Free energy of the three-species Widom–Rowlinson gas on the prismatic pentagonal lattice

The infinite prismatic pentagonal lattice has sites A, B and C in each cell (x,y). The bonds are A–B, A–B(−1,0), A–C(0,−1), B–C, C–C(1,0) and their translates, where a bare letter means cell 0. Each site is empty (0, with n = 0) or holds a particle a, b or c (n = 1). cᵢⱼ is 1 for two particles of different species and otherwise 0. The Boltzmann weight has a factor (1 − cᵢⱼ) for each bond and (1/2)^nᵢ for each site. Z sums these weights on a box of N sites with free boundaries. Bound p = lim (ln Z)/N, which is −βf per site.

Bounds are rounded outwards (lower ones down, upper ones up). Gaps and percentages come from the printed numbers.

Give the states 0, a, b, c independent probabilities (1, 0, 0, 0) on A and C; (2/5, 1/5, 1/5, 1/5) on B, which breaks no exclusion. By Gibbs–Bogoliubov, p is at least any state's entropy plus its mean log weight, here 0.4441 + (1/5) ln(1/2), so p ≥ 0.3054.

Order the sites by y, then x, then letter, and write the weight as a product of one factor W per site, which depends on that site and on a few earlier ones, its shield. Summing over the last site turns its W into a number R(shield), and so on backwards, so each site multiplies Z by between min R and max R. Moving a positive factor from some sites in one W to their translates in another leaves p unchanged, and can make R more even. Each site is numbered 0, and its shield 1, 2, … is the first k of its list, but always includes those before the semicolon, with which it interacts.
A: B(−1,0), C(0,−1); C(−1,0), C(1,−1), C(2,−1), C(3,−1), C(4,−1)
B: A; C(−1,0), C(1,−1), C(2,−1), C(3,−1), C(4,−1), C(−2,0)
C: B, C(−1,0); C(2,−1), C(1,−1), C(3,−1), C(4,−1), C(−2,0)
Shield states are listed up to permuting the species. States that break an exclusion within the shield cannot occur, and are left out.

With nothing moved, only the sites that interact with site 0 matter.
A: W = (1 − c₀₁)(1 − c₀₂) · (1/2)^n₀, so R(00) = 1 + 3×1/2 = 5/2, R(0a) = R(a0) = R(aa) = 1 + 1/2 = 3/2, R(ab) = 1.
B: W = (1 − c₀₁) · (1/2)^n₀, so R(0) = 1 + 3×1/2 = 5/2, R(a) = 1 + 1/2 = 3/2.
C: W = (1 − c₀₁)(1 − c₀₂) · (1/2)^n₀, so R(00) = 1 + 3×1/2 = 5/2, R(0a) = R(a0) = R(aa) = 1 + 1/2 = 3/2, R(ab) = 1.
Hence 1 × 3/2 × 1 ≤ e^(3p) ≤ 5/2 × 5/2 × 5/2, and 0.135 ≤ p ≤ 0.917.

At k = 1, move factors from 1 of A to 0 of B; 2 of A to 0 of C; 1 of B to 0 of A; 1 of C to 0 of B and 2 of C to 0 of C.
A: W = (1 − c₀₁)(1 − c₀₂) · (1/2)^n₀ · (9/8)^n₁ · (4/3)^n₂ · (5/8)^n₀, so R(00) = 1 + 3×5/16 = 31/16, R(0a) = 4/3 + 5/12 = 7/4, R(a0) = 9/8 + 45/128 = 189/128, R(aa) = 3/2 + 15/32 = 63/32, R(ab) = 3/2.
B: W = (1 − c₀₁) · (1/2)^n₀ · (8/9)^(2n₀) · (8/5)^n₁, so R(0) = 1 + 3×32/81 = 59/27, R(a) = 8/5 + 256/405 = 904/405.
C: W = (1 − c₀₁)(1 − c₀₂) · (1/2)^n₀ · (3/4)^n₀ · (9/8)^n₁ · (7/9)^(n₀ − n₂), so R(00) = 1 + 3×7/24 = 15/8, R(0a) = 9/7 + 3/8 = 93/56, R(a0) = 9/8 + 21/64 = 93/64, R(aa) = 81/56 + 27/64 = 837/448, R(ab) = 81/56.
Hence 189/128 × 59/27 × 81/56 ≤ e^(3p) ≤ 63/32 × 904/405 × 15/8, and 0.513 ≤ p ≤ 0.703.

At k = 2, move factors from 1 of A to 0 of B; 2 of A to 0 of C; 1 of B to 0 of A; 1 of C to 0 of B; 2 of C to 0 of C and 1,2 of C to 0,2 of B.
A: W = (1 − c₀₁)(1 − c₀₂) · (1/2)^n₀ · (9/8)^n₁ · (4/3)^n₂ · (2/3)^n₀, so R(00) = R(aa) = 1 + 3×1/3 = 2, R(0a) = 4/3 + 4/9 = 16/9, R(a0) = R(ab) = 9/8 + 3/8 = 3/2.
B: W = (1 − c₀₁) · (1/2)^n₀ · (8/9)^n₀ · (3/2)^n₁ · (5/7)^(n₀ − n₀n₂) · (4/5)^c₀₂, so R(00) = 1 + 3×20/63 = 41/21, R(0a) = 1 + 4/9 + 2×16/45 = 97/45, R(a0) = 3/2 + 10/21 = 83/42, R(aa) = 3/2 + 2/3 = 13/6, R(ab) = 3/2 + 8/15 = 61/30.
C: W = (1 − c₀₁)(1 − c₀₂) · (1/2)^n₀ · (3/4)^n₀ · (7/5)^(−n₀ + n₁ − n₁n₂ + n₂) · (5/4)^c₁₂, so R(00) = 1 + 3×15/56 = 101/56, R(0a) = R(a0) = R(aa) = 7/5 + 3/8 = 71/40, R(ab) = 7/4.
Hence 3/2 × 41/21 × 7/4 ≤ e^(3p) ≤ 2 × 13/6 × 101/56, and 0.544 ≤ p ≤ 0.686.

Next, arbitrary moved factors are optimized for each side separately, the lower one by a local search. The upper bound is then the Markov entropy decomposition, which replaces the entropy per site by that of a site given its shield. Gaps are relative to Δ ≈ 0.617, the midpoint of the best bounds.
k | shield states | p ≥ | p ≤ | gap/Δ | time
1 | 12 | 0.602 | 0.694 | 15% | 0.1 s
2 | 15 | 0.604 | 0.657 | 8.6% | 0.1 s
3 | 41 | 0.6105 | 0.6202 | 1.6% | 0.1 s
4 | 95 | 0.61669 | 0.61721 | 0.084% | 0.2 s
5 | 245 | 0.61697 | 0.61711 | 0.023% | 0.3 s
6 | 629 | 0.61699 | 0.61711 | 0.019% | 1 s
7 | 1,553 | 0.617007 | 0.617025 | 0.0029% | 5 s

Adding C(1,−1) for A, C(2,−1) for B and C(1,−1) for C at k = 4 divides the gap by 19, while adding C(3,−1) for A, C(4,−1) for B and C(4,−1) for C at k = 6 removes 14% of it. The Bethe approximation, 0.617031, lies 0.00097% of Δ above the best upper bound. At k = 5, the upper bound is 0.917 with nothing moved, 0.6932 with one-site factors, 0.61759 with pairs, 0.61712 with triples and 0.61711 with four-site factors, as with all factors.

The local distribution that attains the k = 7 upper bound has, uncertified, ⟨nᵢ⟩ = 0.341, against 0.200 in the product state. With the weight (1/2)^(nᵢ) changed to w^(nᵢ), the bounds on p are these.
w | product state ≥ | k = 5 ≥ | k = 5 ≤
1/5 | 0.156 | 0.353388 | 0.353401
1/3 | 0.231 | 0.488468 | 0.488516
2/5 | 0.262 | 0.543891 | 0.543967
1/2 | 0.305 | 0.61697 | 0.61711
3/5 | 0.343 | 0.68101 | 0.68123
2/3 | 0.366 | 0.71981 | 0.72010
4/5 | 0.407 | 0.79005 | 0.79054